Sharing the kinetic energy among the terms of the potential 0.25 ln r + r⁴

In the continuum in three dimensions, H = −∇² + V(r) (ħ = 1, mass ½), with V(r) = 0.25 ln r + r⁴. Bound the lowest level E for ℓ = 1, ℓ = 3 and ℓ = 5 by splitting H into two one-term problems. Errors, in brackets, are relative to the kinetic energy.

Bounds are rounded outwards (lower ones down, upper ones up), and the scaled levels ε are rounded down. Errors come from the printed numbers.

Give each term a share x of T = −∇². The lowest level of a sum is at least the sum of the lowest levels, which by scaling are 0.25[ε − ½ ln(0.25/x)] for 0.25 ln r and x^(2/3) ε for r⁴. Each ε is the level for coefficients of unit size. It depends on λ, where the centrifugal term is (λ² − ¼)/r². Validated node counts bound ε from below. The best shares make ⟨T⟩ equal in the pieces' own ground states. Next, λ²/r² can have its own shares y, so that a piece's kinetic part is proportional to x(−d²/dr² − 1/(4r²)) + yλ²/r², and its own λ is λ√(y/x). The best y make the pieces agree on ⟨1/r²⟩ too. Moments are uncertified, as is a piece's slack, which is its energy in the true state minus its lowest level. Errors are measured from the middle of the true level's interval.

For ℓ = 1, λ = 1.5, and the true level has 7.12047 < E < 7.12048, ⟨T⟩ ≈ 4.78 and ⟨1/r²⟩ ≈ 1.20. With ε = 1.64114 and 7.10844, equal shares give 0.497 + 4.478, or E ≥ 4.97 (45%), and ⟨T⟩ ≈ 0.250 and 5.97. Shares 0.0261 and 0.9739 give 0.12784 + 6.98421, or E ≥ 7.1120 (0.18%), with ⟨T⟩ ≈ 4.79 and 4.78, and ⟨1/r²⟩ ≈ 1.44 and 1.19. With both kinds of share:
term | x | y | own λ | ε | level | ⟨1/r²⟩ | share of slack
0.25 ln r | 0.014 | 0.0358 | 2.3987 | 1.98129 | 0.13502 | 1.20 | 98%
r⁴ | 0.986 | 0.9642 | 1.4833 | 7.0495 | 6.98355 | 1.20 | 2%
This sums to E ≥ 7.1185 (0.041%), so y removes 77% of the error. The radial function r exp(−½(r/b)²) has ⟨H⟩ ≈ 2.5/b² + 0.0878946 + 0.25 ln b + 8.75b⁴. At b = 0.72 that is 4.8225 + 0.0058 + 2.3515, so E ≤ 7.180 (1.2%). The radial function r exp(−½(r/b)^2.4) has ⟨H⟩ ≈ 3.536055/b² + 0.049497 + 0.25 ln b + 4.26048b⁴. At b = 0.86 that is 4.78104 + 0.01179 + 2.33052, so E ≤ 7.1234 (0.061%).

For ℓ = 3, λ = 3.5, and the true level has 15.000582 < E < 15.000583, ⟨T⟩ ≈ 9.99 and ⟨1/r²⟩ ≈ 0.608. With ε = 2.28414 and 14.9234, equal shares give 0.658 + 9.401, or E ≥ 10.05 (50%), and ⟨T⟩ ≈ 0.250 and 12.5. Shares 0.0125 and 0.9875 give 0.19657 + 14.79878, or E ≥ 14.9953 (0.053%), with ⟨T⟩ ≈ 10.0 and 9.99, and ⟨1/r²⟩ ≈ 0.678 and 0.608. With both kinds of share:
term | x | y | own λ | ε | level | ⟨1/r²⟩
0.25 ln r | 0.0053 | 0.015 | 5.8881 | 2.73323 | 0.201588 | 0.607
r⁴ | 0.9947 | 0.985 | 3.4829 | 14.8509 | 14.798380 | 0.609
This sums to E ≥ 14.99996 (0.0062%), so y removes 88% of the error. The radial function r³ exp(−½(r/b)^2.4) has ⟨H⟩ ≈ 6.8974/b² + 0.123181 + 0.25 ln b + 10.35466b⁴. At b = 0.831 that is 9.98811 + 0.07690 + 4.93787, so E ≤ 15.0029 (0.023%).

For ℓ = 5, λ = 5.5, and the true level has 24.054492 < E < 24.054493, ⟨T⟩ ≈ 16.0 and ⟨1/r²⟩ ≈ 0.434. With ε = 2.67263 and 23.9406, equal shares give 0.75 + 15.08, or E ≥ 15.8 (52%), and ⟨T⟩ ≈ 0.250 and 20.1. Shares 0.00781 and 0.99219 give 0.23490 + 23.81579, or E ≥ 24.0506 (0.024%), with ⟨T⟩ ≈ 16.0 and 16.0, and ⟨1/r²⟩ ≈ 0.468 and 0.434. With both kinds of share:
term | x | y | own λ | ε | level | ⟨1/r²⟩
0.25 ln r | 0.0031 | 0.00884 | 9.2877 | 3.14877 | 0.238435 | 0.434
r⁴ | 0.9969 | 0.99116 | 5.4841 | 23.8651 | 23.815753 | 0.434
This sums to E ≥ 24.05418 (0.0020%), so y removes 92% of the error. The radial function r⁵ exp(−½(r/b)^2.4) has ⟨H⟩ ≈ 10.51641/b² + 0.166077 + 0.25 ln b + 18.3861b⁴. At b = 0.811 that is 15.98917 + 0.11371 + 7.95377, so E ≤ 24.0567 (0.014%).